A Delsarte–Yudin test of the axes through the 3-element subsets of 8 objects as a ground state of −r on ℝP⁶

N = 56 undirected axes in ℝ⁷ act as classical particles. Two at an angle θ have the distance r = sin θ. The energy E sums −r over all 1540 pairs, and E₀ is its minimum. The candidate is the axes through the vectors in ℝ⁸ with 3 entries 5 and 5 entries −3, normalized, in the hyperplane of zero sum.

Bounds are rounded outwards (lower ones down, upper ones up). Unlike other decimals, differences from a bound (also as percentages) use its printed value.

Each has squared length 120. Moving j of the positive entries, in C(3, j) C(5, j) ways, lowers the dot product by 64j, so the inner product of the unit vectors is 1 − (8/15)j. For axes these inner products are squared.

With t = cos²θ, a pair has f(t) = −(1 − t)^(1/2). The zonal polynomials of ℝP⁶ are P₁ = (7t − 1)/6, P₂ = (33t² − 18t + 1)/16, P₃ = (143t³ − 143t² + 33t − 1)/32, P₄ = (4199t⁴ − 6188t³ + 2730t² − 364t + 7)/384, P₅ = (7429t⁵ − 14535t⁴ + 9690t³ − 2550t² + 225t − 3)/256, … Decimals are calculated from unrounded values, and then rounded.
t | partners n | f | P₁ | P₂ | P₃ | P₄ | P₅
1/225 | 30 | −0.9977753 | −109/675 | 971/16875 | −0.026755 | 0.014155 | −0.0080060
49/225 | 15 | −0.8844333 | 59/675 | −1429/16875 | 0.027549 | 0.0071269 | −0.015274
9/25 | 10 | −0.8 | 19/75 | −47/625 | −479/15625 | 35363/1171875 | 15441/9765625
So E/N = ½ Σ n f = −25.59988. The candidate's structure factors S_k = 1 + Σ n P_k are S₁ = 0, S₂ = 88/125, S₃ = 15392/50625, S₄ = 1.8333, S₅ = 0.54652, so it's a 1-design. Any configuration's S_k are sums of squares, and for h = Σ c_k P_k,
2E/N = 56c₀ − h(1) + Σ n (f − h) + Σ_(k≥1) c_k S_k.
A bound needs h ≤ f and c₁, c₂, … ≥ 0.

Interpolating f at its own 1/225, 1/225, 49/225, 49/225, 9/25, 9/25 gives Newton coefficients −0.9977753, 0.5011148, 0.1414496, 0.08497065, 0.07483847, 0.07650575, and h = −0.9204793 + 0.5158579 P₁ + 0.1227387 P₂ + 0.04660491 P₃ + 0.01490449 P₄ + 0.002636354 P₅. It proves E₀/N ≥ −25.6646, and misses the candidate by (c₂S₂ + c₃S₃ + c₄S₄ + c₅S₅)/2 ≈ 0.0647.

In an ideal 2-design, the 55 partners would have Σt = 7, Σt² = 5/3. Radau quadrature puts them at 0 and the root of 21t − 5, with weights 25.6, 29.4. The divided differences of f at 0, 5/21, 5/21 are
order 0: −1, −0.8728716, −0.8728716
order 1: 0.5339394, 0.572822
order 2: 0.1633066
Newton's products expand as
t = 1/7 + (6/7) P₁
t(t − 5/21) = 2/147 + (142/539) P₁ + (16/33) P₂
So h = −0.9215011 + 0.5006856 P₁ + 0.07917895 P₂. The slack f − h = t(t − 5/21)² f⁽³⁾(ξ)/6 is nonnegative, like every derivative of f. Hence E₀/N ≥ (56c₀ − h(1))/2 ≈ (56 × (−0.9215011) − (−0.34164))/2, and
−25.6313 ≤ E₀/N ≤ −25.5998.

These bounds differ by 0.0315, which is 11% of the 0.289 saved over random positions. Of the slack, 1.0% comes from t = 1/225, 0.2% from t = 49/225, 9.8% from t = 9/25 and 89.0% from S₂. The candidate is not a ground state: numerical descent reaches a verified E/N ≤ −25.6294, which is below the candidate's E/N by 0.0295, or 94% of the gap. So −25.6313 ≤ E₀/N ≤ −25.6294.

Lower degrees give −25.691 (degree 1, contacts at 0.127).